Lower bounds from spin-reflection positivity for an eight-site piece of the square lattice in the Hubbard model

The sites, with one orbital each, lie on a square grid:

 1   2
 3   4   5   6
         7   8

The nine nearest-neighbour bonds are 1–2, 3–4–5–6, 7–8, 1–3, 2–4, 5–7 and 6–8. The Hamiltonian is H = −t Σ hᵢⱼ + U Σ nᵢ↑nᵢ↓, where hᵢⱼ = Σσ (c†ᵢσ cⱼσ + h.c.) hops along a bond. Here t = 1 and U = 8, so energies are in units of t.

E(M) is the lowest energy of this finite lattice model with eight electrons and Sᶻ = M, that is, with total spin at least M. We certify these energies and the spin gap.

Bounds are rounded outwards (lower ones down, upper ones up), unless marked ≈. Differences and percentages come from the printed numbers, and errors marked < are rounded up.

Sites 1, 4, 6 and 7 form one sublattice, against four in the other, and we start from half the difference, M = 0. Exchange particles and holes for the down spins, with a sign on one sublattice. A state becomes a 70×70 matrix W, indexed by the occupations a of four up electrons and b of four down holes. H acts as L(W) = TW + WT + D∘W, where T is the spinless hopping, ∘ multiplies entries, and D(a, b) = 32 − 8a·b. The cross term is minus a Gram matrix.

Replacing a Hermitian W by |W| can't raise that term and changes no other, so some lowest state has W₀ ⪰ 0 (Lieb). If W ≻ 0 and L(W) ⪰ eW, then E(0) tr(W₀W) = tr(W₀L(W)) ≥ e tr(W₀W). This matrix form of Barta's bound needs only 70×70 factorizations for 4,900 amplitudes. The one-electron levels are ±2.343, ±1.814, ±0.471 and 0 (twice). W = 1 has L(W) = 2T, so the lowest four give e ≈ 2×(−4.628) = −9.256. The best determinant found gives −2.17333 and a converged Lanczos vector −2.81480. Errors below are measured from the latter, as shares of the correlation energy between the two, 0.64147.

The matrix exp(−βT) is a projected spin-density-wave state, and multiplying its entries by exp(−gD), a Gutzwiller factor, keeps it positive. With tr W² = 1 and δ = 10⁻⁷ added to the diagonal, the largest e and the Rayleigh quotient bracket E(0) (a dash is below −100):

β | g = 0 | g = 0.05 | g = 0.1 | g = 0.2 | g = 0.3
0.1 | [−6.1, −1.6] | [−7.1, −1.1] | [−7.7, −0.8] | [−8.6, −0.3] | [−9.0, −0.1]
0.2 | [−3.80, −2.35] | [−5.2, −1.96] | [−6.4, −1.4] | [−7.9, −0.7] | [−8.6, −0.3]
0.3 | [−9.8, −2.35] | [−3.80, −2.38] | [−5.2, −1.97] | [−7.2, −1.0] | [−8.3, −0.5]
0.5 | [−40, −1.2] | [−8.5, −2.41] | [−3.64, −2.48] | [−6.2, −1.5] | [−7.8, −0.7]
1 | [–, 1.8] | [−24, −1.1] | [−6.8, −2.43] | [−5.2, −2.14] | [−7.1, −1.1]
2 | [–, 3.9] | [−35, 0.3] | [−14, −1.7] | [−6.8, −2.26] | [−7.2, −1.3]

The best lower bound here, at β = 0.5 and g = 0.1, errs by 129%, and the best upper bound, at the same point, by 52%. Lanczos vectors grown from W = 1 needn't be positive, so δ is tuned for their lower bounds.

steps | least eigenvalue of W | δ | E(0) ≥ | error | E(0) ≤ | error
4 | 0.03 | 0.03 | −3.92 | 172% | −2.488 | 51%
8 | −0.04 | 0.1 | −4.70 | 294% | −2.738 | 12%
12 | 0.003 | 0.01 | −3.61 | 124% | −2.8059 | 1.4%
16 | 0.002 | 0.001 | −3.45 | 99% | −2.81418 | 0.097%
24 | 4×10⁻⁴ | 10⁻⁴ | −2.845 | 4.7% | −2.81480 | <0.002%
32 | 4×10⁻⁴ | 3×10⁻⁵ | −2.8191 | 0.67% | −2.81480 | <0.002%

After 68 Lanczos steps, W's eigenvalues begin 0.449, 0.449, 0.331, 0.331 and 0.162. With δ = 10⁻⁷ it proves −2.81483 ≤ E(0) ≤ −2.81480, in 0.04 s. Other sectors go the same way.

M | size of W | free electrons | E(M) ≥ | E(M) ≤ | E(M) − E(M − 1)
0 | 70 | −9.256 | −2.8149 | −2.8148 | –
1 | 56 | −9.256 | −2.5807 | −2.5806 | [0.2341, 0.2343]
2 | 28 | −8.314 | −2.1177 | −2.1175 | [0.4629, 0.4632]
3 | 8 | −4.686 | −1.1940 | −1.1939 | [0.9235, 0.9238]
4 | 1 | 0.000 | 0.0000 | 0.0000 | [1.1939, 1.1940]

So the ground state is a singlet, and the lowest state of higher spin is 0.2341 to 0.2343 above it, against 0.000 for free electrons.